Sums of squares for a spin-½ chain with XXZ, XYY, XZ and ZZ terms

Each site n ∈ ℤ has a spin ½, with Pauli matrices Xₙ, Yₙ, Zₙ, and

H = Σₙ [−XₙXₙ₊₁Zₙ₊₂ + 0.5 (XₙYₙ₊₁Yₙ₊₂ + XₙZₙ₊₁) + ZₙZₙ₊₁].

Bound the ground-state energy per site, e, by writing H as a constant plus squares.

Bounds are rounded outwards (lower ones down, upper ones up), but values after ≈ are rounded to the nearest. Gaps come from the printed numbers.

Term by term, e ≥ −3. Anticommuting terms do better: (−X₁X₂Z₃ + Z₂Z₃ + 0.5X₃Y₄Y₅ + 0.5X₃Z₄)² = 2.5, so e ≥ −√2.5 ≥ −1.582.

A square A†A has a nonnegative mean, and a Pauli string's lies in [−1, 1]. Write ≃ for equality once summed over translates.
A = 6 + 4Z₂Z₃ + 2X₃Z₄ − 3X₁X₂Z₃ − X₃X₄Z₅ + 2X₃Y₄Y₅ has A†A = 70 + 48Z₂Z₃ + 24X₃Z₄ − 4Z₄X₅ − 36X₁X₂Z₃ − 12X₃X₄Z₅ + 24X₃Y₄Y₅ ≃ 70 + 24X₁Z₂ − 4Z₁X₂ + 48Z₁Z₂ − 48X₁X₂Z₃ + 24X₁Y₂Y₃.
The summand of H is then ≃ (1/48) A†A − 35/24 + (1/12) Z₁X₂, so e ≥ −35/24 − 1/12 = −37/24 ≈ −1.5417.

A better choice:
B = 5 + 7iY₂ + 9Z₁Z₂ + 5Z₂Z₃ + 7Z₁Z₃ + 2X₁X₂Z₃ has B†B = 233 + 126Z₁X₂ + 160Z₁Z₂ + 70X₂Z₃ + 176Z₂Z₃ + 160Z₁Z₃ + 20X₁X₂Z₃ − 28X₁Z₂Z₃ − 36Y₁Y₂Z₃ ≃ 233 + 70X₁Z₂ + 126Z₁X₂ + 336Z₁Z₂ + 160Z₁Z₃ + 20X₁X₂Z₃ − 28X₁Z₂Z₃ − 36Y₁Y₂Z₃.
C = 12 + iY₂ + 7Z₂Z₃ + 4X₃Z₄ − Z₁Z₃ − 5X₁X₂Z₃ − 3X₃X₄Z₅ + 4X₃Y₄Y₅ has C†C = 261 − 14Z₁Z₂ + 14X₂Z₃ + 168Z₂Z₃ + 96X₃Z₄ − 24Z₄X₅ − 24Z₁Z₃ − 120X₁X₂Z₃ + 10X₁Z₂Z₃ − 72X₃X₄Z₅ + 96X₃Y₄Y₅ ≃ 261 + 110X₁Z₂ − 24Z₁X₂ + 154Z₁Z₂ − 24Z₁Z₃ − 192X₁X₂Z₃ + 96X₁Y₂Y₃ + 10X₁Z₂Z₃.
D = 5 + 2Z₂Z₃ − Z₁Z₃ − 2X₁X₂Z₃ − 2X₂X₃Z₄ − X₃X₄Z₅ + 2X₃Y₄Y₅ has D†D = 43 − 4Z₁Z₂ + 20Z₂Z₃ − 4Z₄X₅ − 10Z₁Z₃ − 20X₁X₂Z₃ − 20X₂X₃Z₄ + 8Y₂Y₃Z₄ − 10X₃X₄Z₅ + 20X₃Y₄Y₅ ≃ 43 − 4Z₁X₂ + 16Z₁Z₂ − 10Z₁Z₃ − 50X₁X₂Z₃ + 20X₁Y₂Y₃ + 8Y₁Y₂Z₃.
The summand of H is then ≃ 0.00092 B†B + 0.00396 C†C + 0.0051 D†D − 1.46722 − 0.00048 Z₁X₂ − 0.00056 Z₁Z₂ − 0.00116 Z₁Z₃ − 0.00308 X₁X₂Z₃ + 0.01784 X₁Y₂Y₃ − 0.01384 X₁Z₂Z₃ − 0.00768 Y₁Y₂Z₃, so e ≥ −1.51186, after subtracting the sizes of the leftover strings.

Matrix-product states of bond dimension χ give e ≤ −1.325 (χ = 2), −1.345 (χ = 4) and −1.346 (χ = 8 to 32). From its unrounded means, the best has ⟨B†B⟩ = 21, ⟨C†C⟩ = 20 and ⟨D†D⟩ = 6.1. With their weights these contribute 0.019 + 0.079 + 0.031 = 0.129 to its excess of about 0.166 over −1.51186, and the leftover strings the rest. The best product state found has −1.059, which puts the correlation energy at about 0.287. Gaps to −1.346 below are fractions of that.

A semidefinite program finds the best squares built from all strings, of limited length, in a window of sites, with leftover terms of H bounded by their size:

most factors | most sites spanned | window | strings | e ≥ | gap | time
1 | 1 | 4 | 13 | −2.619 | 444% | 0.01 s
1 | 1 | 12 | 37 | −2.619 | 444% | 0.02 s
2 | 2 | 4 | 40 | −1.570 | 78% | 0.03 s
2 | 2 | 10 | 112 | −1.520 | 61% | 0.3 s
2 | 3 | 6 | 100 | −1.466 | 42% | 0.2 s
3 | 3 | 4 | 112 | −1.5415 | 68% | 0.1 s
3 | 3 | 6 | 208 | −1.389 | 15% | 2 s
2 | 3 | 10 | 184 | −1.448 | 36% | 2 s

So −1.389 ≤ e ≤ −1.346. The lower bound comes from the row (3, 3, 6), by a separate certificate that is not printed. The row (2, 3, 6) falls from −1.466 to −1.495 when the squares may not use Xₙ anywhere, −1.494 without XₙZₙ₊₁, −1.486 without Yₙ, −1.480 without XₙYₙ₊₁, −1.473 without YₙZₙ₊₁, −1.472 without ZₙYₙ₊₁, −1.472 without ZₙZₙ₊₁ and −1.471 without the identity. Other strings, which it uses no more than these, were not tested.

uncertified mean | best row's optimum | trial state
XₙXₙ₊₁Zₙ₊₂ | 0.354 | 0.346
XₙYₙ₊₁Yₙ₊₂ | −0.402 | −0.282
XₙZₙ₊₁ | −0.222 | −0.241
ZₙZₙ₊₁ | −0.722 | −0.739
ZₙXₙ₊₁ | −0.376 | −0.308
ZₙZₙ₊₂ | 0.586 | 0.602
XₙZₙ₊₁Zₙ₊₂ | −0.020 | −0.014
YₙYₙ₊₁Zₙ₊₂ | 0.334 | 0.332